Moment hierarchy for a compass-type model on the frustrated bilayer kagome lattice, K = (−1, −1, −1)

Spins 1/2 with Pauli matrices σ = (X, Y, Z) sit on the infinite frustrated bilayer kagome lattice. Its 2D cell has six sites (A1 to A6), and A3(−1,1) is A3 shifted by (−1,1) cells. Each cell's 27 bonds form three symmetry classes:
class 1, K₁ = −1: x-bonds A1–A3, A1–A3(−1,1), A1–A4, A1–A4(0,1), A2–A5, A2–A5(1,−1), A2–A6, A2–A6(1,0), A3–A4, A3–A4(1,0), A5–A6, A5–A6(0,1) (in a layer, making separate nets)
class 2, K₂ = −1: x-bonds A1–A5, A2–A3, A4–A6 (rungs, making dimers)
class 3, K₃ = −1: y-bonds A1–A2, A1–A6(0,1), A2–A4(1,0), A3–A5(1,−1), A3–A6, A4–A5; z-bonds A1–A2(−1,1), A1–A6, A2–A4, A3–A5, A3–A6(1,0), A4–A5(0,−1) (diagonals between the layers, making a connected net)
H = Σ K σᵞᵢσᵞⱼ counts each bond once. Here γ is the bond's own axis. Bound the ground-state energy per site, e.

Bounds and proved ranges are rounded outwards (lower ends down, upper ends up), and a tiny safety margin can shift even round values. Gaps and percentages come from the printed numbers.

Let k₁, k₂, k₃ be the means of ⟨σᵞσᵞ⟩ over each class. Then e = −2k₁ − 0.5 k₂ − 2k₃. A symmetry that permutes the bonds' axes permutes X, Y and Z with them, by a rotation that includes time reversal if the permutation is odd. A site's half of its bonds splits by axis into anticommuting sums, with norms (2.5, 1, 1) at A1. Their squares add, so e ≥ −√(2.5² + 1² + 1²) ≥ −2.8723.

Any state bounds e from above. These repeat a unit along the given cell vectors, perhaps with commuting or disjoint gates on top, so that interval arithmetic can evaluate them on the infinite lattice.
optimized unit | repeated by | e ≤
six unentangled spins | (1,0) (0,1) | −2.5 + 10⁻⁶
six spins with 27 commuting gates exp(−iθSᶻSᶻ), one a bond, in local axes | (1,0) (0,1) | −2.5985
one 16-site and one 8-site cluster | (2,−2) (1,1) | −2.5583
one 12-site cluster joined by three 4-site gates | (1,0) (1,−2) | −2.5851

The matrix ⟨P†Q⟩ over any list of operators is positive semidefinite in every state. A ground state averaged over symmetries keeps its energy, so entries can be equated under translations and 24 point operations, and many vanish or coincide by spin symmetries and time reversal. Optimizing over the remaining entries, or moments, is a semidefinite program, whose dual certificate is verified in interval arithmetic. The list is centred on A1, with 1 included, and reach is the sum of an operator's sites' distances from the centre, in bonds. For example, with A1, A3, A5, A2 as sites 0 to 3, the matrix's real part includes
P \ Q | X₀ | X₁ | X₂ | iZ₀Y₃
X₀ | 1 | k₁ | k₂ | k₃
X₁ | k₁ | 1 | ⟨X₁X₂⟩ | 0
X₂ | k₂ | ⟨X₁X₂⟩ | 1 | 0
iZ₀Y₃ | k₃ | 0 | 0 | 1

rung | operators added (how many) | moments | e ≥ | relative gap to −2.5985 | uncertified k₁, k₂, k₃ | seconds
1 | X, Y, Z to reach 1 (30); H's own bond strings to reach 1 (9) | 17 | −2.7950 | 7.6% | 0.89, 0.89, 0.29 | <0.1
2 | X, Y, Z to reach 4 (270); H's own bond strings to reach 5 (149) | 511 | −2.7939 | 7.5% | 0.89, 0.89, 0.29 | 0.7
3 | other Pauli strings on bonds to reach 2 (232) | 1333 | −2.6143 | 0.61% | 0.95, 0.95, 0.12 | 3
4 | X, Y, Z to reach 7 (750); H's own bond strings to reach 8 (349); other Pauli strings on bonds to reach 4 (680) | 5160 | −2.6134 | 0.57% | 0.95, 0.95, 0.12 | 68

Starting from rung 3's −2.6143, each group of operators is either dropped or extended by one shell, and the extensions' gains were used to choose rung 4:
operators | e ≥ if dropped | next reach (how many) | moments | e ≥ if extended
X, Y, Z | −2.6462 | 5 (402) | 1419 | −2.6139
H's own bond strings | −2.6171 | 6 (203) | 1575 | −2.6143
other Pauli strings on bonds | −2.7939 | 3 (488) | 2744 | −2.6139
Dropping other Pauli strings on bonds costs most, 0.1796 or 1137% of that rung's gap.

Rung 4 raises the −2.8723 found by hand to −2.6134, with a separate certificate that isn't printed. So −2.6134 ≤ e ≤ −2.5985, which is 0.0985 to 0.1134 below the unentangled state's −2.5. Minimizing and maximizing a mean under rung 3 and e ≤ −2.5985 bounds it too.
symmetry-averaged mean | rung 4, uncertified | best trial state | proved range
k₁ | 0.949 | 0.962 | 0.902 to 0.980
k₂ | 0.950 | 0.962 | 0.898 to 0.980
k₃ | 0.120 | 0.097 | 0.074 to 0.170

At other values of K₃, rung 3 and a state with commuting gates, its repeating unit and angles chosen afresh for each row, give these bounds, beside the rung's uncertified means:
K₃ | e ≥ | e ≤ | relative gap | k₁ | k₂ | k₃
−1.75 | −2.8774 | −2.7927 | 3.0% | 0.82 | 0.83 | 0.23
−1.5 | −2.7714 | −2.7176 | 2.0% | 0.88 | 0.88 | 0.19
−1.25 | −2.6840 | −2.6526 | 1.2% | 0.92 | 0.92 | 0.16
−0.75 | −2.5624 | −2.5557 | 0.26% | 0.97 | 0.97 | 0.09
−0.5 | −2.5269 | −2.5249 | 0.079% | 0.99 | 0.99 | 0.06
0 | −2.5001 | −2.4999 | 0.0080% | 1.00 | 1.00 | 0.00